What does it cost to align the spins of Am⁴¹⁺?

Am⁴¹⁺ (xenon-like americium) has 54 electrons and a fixed nucleus, with H = Σᵢ(−½∇ᵢ² − 95/rᵢ) + W (continuum, nonrelativistic, atomic units), where W sums 1/rᵢⱼ over 1431 pairs. Bound the lowest energy E(S) at total spin S = 0, 4, 8, 12, 16, 20, 22, 26 and 27, and compare it with the ground state's, E₀.

Bounds, including those on the percentage cost of full polarization, are rounded outwards (lower ones down, upper ones up). Gaps and percentages come from the printed numbers.

The Hartree–Fock determinant [Kr] 4d¹⁰ 4f⁸ ⁷F gives E₀ ≤ −26743. A multiplet of spin S or more has a component with 27 + S electrons up and 27 − S down, which fill levels separately. Without W, shell n holds n² of each at −4512.5/n²:

S | up, by shell | down, by shell | Σ 1/(2n²) | E(S) ≥
0 | 1 + 4 + 9 + 13 | 1 + 4 + 9 + 13 | 61/16 | −34408
4 | 1 + 4 + 9 + 16 + 1 | 1 + 4 + 9 + 9 | 3041/800 | −34307
8 | 1 + 4 + 9 + 16 + 5 | 1 + 4 + 9 + 5 | 601/160 | −33901
12 | 1 + 4 + 9 + 16 + 9 | 1 + 4 + 9 + 1 | 2969/800 | −33495
16 | 1 + 4 + 9 + 16 + 13 | 1 + 4 + 6 | 539/150 | −32430
20 | 1 + 4 + 9 + 16 + 17 | 1 + 4 + 2 | 1553/450 | −31147
22 | 1 + 4 + 9 + 16 + 19 | 1 + 4 | 169/50 | −30505
26 | 1 + 4 + 9 + 16 + 23 | 1 | 74/25 | −26714
27 | 1 + 4 + 9 + 16 + 24 | 0 | 62/25 | −22382

This already excludes S ≥ 26 for the ground state. Smearing the 54 electrons to Gaussians of width s lowers their repulsion, and their difference from a screening charge (charges q shaped like exp(−r²/a²)) has a positive Coulomb energy. Dropping that square gives Onsager's inequality W ≥ Σᵢu(rᵢ) − D, with u(r) = maxₛ[Σq erf(r/√(a² + s²))/r − 1/(√(2π)s)] and D = ΣΣqq′/√(π(a² + a′²)). That leaves independent electrons, whose lowest levels we add up. In −½∇² − 95/r + u with no condition on the spin, (q, a) = (1.5, 0.015), (6, 0.042), (15.8, 0.11), (30.4, 0.27) gives D ≤ 6852.25 and, per electron, the lower bounds 1s² −4040.19, 2s² −761.36, 2p⁶ −741.41, 3s² −239.44, 3p⁶ −229.38, 3d¹⁰ −210.25, 4s² −101.14, 4p⁶ −96.33, 4d¹⁰ −87.31, 4f⁸ −75.06, so E₀ ≥ −20263.06 − 6852.25 ≥ −27116.

Refitting the screening for each S, and taking a determinant of that spin, brackets each excitation energy:

S | determinant | E(S) ≤ | E(S) ≥ | E(S) − E₀
0 | [Kr] 4d¹⁰ 4f⁸ | −26742 | −27116 | 0 to 374
4 | [Kr] 4d¹⁰ 4f⁷ 5s | −26725 | −27096 | 0 to 391
8 | [Kr] 4d⁶ 4f⁷ 5s 5p³ 5d | −26588 | −26949 | 0 to 528
12 | [Ar] 3d¹⁰ 4s² 4p³ 4d⁵ 4f⁷ 5s 5p³ 5d⁵ | −26407 | −26755 | 0 to 709
16 | [Ar] 3d⁷ 4s 4p³ 4d⁵ 4f⁷ 5s 5p³ 5d⁵ 5f⁴ | −25832 | −26155 | 588 to 1284
20 | [Ne] 3s² 3p⁴ 3d⁵ 4s 4p³ 4d⁵ 4f⁷ 5s 5p³ 5d⁵ 5f⁷ 5g | −25065 | −25359 | 1384 to 2051
22 | [Ne] 3s 3p³ 3d⁵ 4s 4p³ 4d⁵ 4f⁷ 5s 5p³ 5d⁵ 5f⁷ 5g³ | −24636 | −24912 | 1831 to 2480
26 | 1s² 2s 2p³ 3s 3p³ 3d⁵ 4s 4p³ 4d⁵ 4f⁷ 5s 5p³ 5d⁵ 5f⁷ 5g⁷ | −21601 | −21814 | 4929 to 5515
27 | 1s 2s 2p³ 3s 3p³ 3d⁵ 4s 4p³ 4d⁵ 4f⁷ 5s 5p³ 5d⁵ 5f⁷ 5g⁸ | −17500 | −17677 | 9066 to 9616

Here are the certificates for four of these rows. For S = 12, (q, a) = (2.2, 0.017), (8.7, 0.055), (22.7, 0.15), (20.1, 0.4) and D ≤ 6397.78 (the unrounded sum of self-energies near 114, 549, 1370, 403 and cross terms near 375, 373, 125, 1395, 489, 1205). For S = 16, (q, a) = (2.2, 0.017), (8.1, 0.053), (20.9, 0.15), (22.5, 0.42) and D ≤ 5964.19 (the unrounded sum of self-energies near 114, 494, 1162, 481 and cross terms near 361, 344, 133, 1201, 486, 1190). For S = 22, (q, a) = (2.1, 0.017), (8.5, 0.054), (15.7, 0.16), (27.5, 0.42) and D ≤ 5310.76 (the unrounded sum of self-energies near 103, 534, 615, 718 and cross terms near 356, 231, 155, 892, 623, 1084). For S = 27, (q, a) = (1.8, 0.025), (5.6, 0.068), (15.1, 0.17), (31.4, 0.41) and D ≤ 4424.81 (the unrounded sum of self-energies near 51.7, 184, 535, 959 and cross terms near 157, 178, 155, 521, 477, 1205). Lower bounds on the filled levels:

subshell | S = 12 | S = 16 | S = 22 | S = 27
1s | 1↑ 1↓ −4051.23 | 1↑ 1↓ −4067.26 | 1↑ 1↓ −4099.13 | 1↑ −4201.20
2s | 1↑ 1↓ −772.36 | 1↑ 1↓ −787.35 | 1↑ 1↓ −813.07 | 1↑ −864.17
2p | 3↑ 3↓ −752.62 | 3↑ 3↓ −768.04 | 3↑ 3↓ −794.95 | 3↑ −853.98
3s | 1↑ 1↓ −249.29 | 1↑ 1↓ −258.88 | 1↑ −274.69 | 1↑ −294.53
3p | 3↑ 3↓ −239.39 | 3↑ 3↓ −249.44 | 3↑ −266.18 | 3↑ −288.39
3d | 5↑ 5↓ −220.52 | 5↑ 2↓ −231.86 | 5↑ −250.75 | 5↑ −276.33
4s | 1↑ 1↓ −107.62 | 1↑ −112.02 | 1↑ −118.47 | 1↑ −125.29
4p | 3↑ −102.91 | 3↑ −107.46 | 3↑ −114.21 | 3↑ −121.73
4d | 5↑ −94.13 | 5↑ −99.06 | 5↑ −106.50 | 5↑ −114.76
4f | 7↑ −82.54 | 7↑ −88.03 | 7↑ −96.71 | 7↑ −104.85
5s | 1↑ −57.88 | 1↑ −59.60 | 1↑ −61.87 | 1↑ −64.19
5p | 3↑ −55.58 | 3↑ −57.33 | 3↑ −59.69 | 3↑ −62.21
5d | 5↑ −51.40 | 5↑ −53.23 | 5↑ −55.74 | 5↑ −58.39
5f | empty | 4↑ −48.04 | 7↑ −50.70 | 7↑ −53.02
5g | empty | empty | 3↑ −44.97 | 8↑ −46.37

So E(12) ≥ −20357.04 − 6397.78 ≥ −26755, E(16) ≥ −20190.69 − 5964.19 ≥ −26155, E(22) ≥ −19601.10 − 5310.76 ≥ −24912 and E(27) ≥ −13251.76 − 4424.81 ≥ −17677. As −26155 > −26743, every ground state of Am⁴¹⁺ has S ≤ 15. S = 12 is not excluded: its determinant is 336 above the best one, but its gap is 348. Between neighbouring rows the bounds prove E(12) < E(16), E(16) < E(20), E(20) < E(22), E(22) < E(26) and E(26) < E(27).

Each gap, split by evaluating the steps in the determinant, against its exchange energy X (uncertified):

S | gap | smearing loss | dropped square | the rest | X | gap/X
0 | 374 | 165 | 206 | 3 | 392 | 0.95
4 | 371 | 162 | 205 | 4 | 391 | 0.95
8 | 361 | 157 | 201 | 3 | 385 | 0.94
12 | 348 | 151 | 194 | 3 | 384 | 0.91
16 | 323 | 139 | 182 | 2 | 373 | 0.87
20 | 294 | 125 | 166 | 3 | 363 | 0.81
22 | 276 | 117 | 158 | 1 | 362 | 0.76
26 | 213 | 87 | 124 | 2 | 336 | 0.63
27 | 177 | 65 | 110 | 2 | 313 | 0.57

From S = 0 to 27 the antiparallel pairs, which no Fermi hole keeps apart, go from 729 to 0, and the smearing loss from 42% to 21% of X. Full polarization costs between 33.9% and 35.5% of the total binding energy.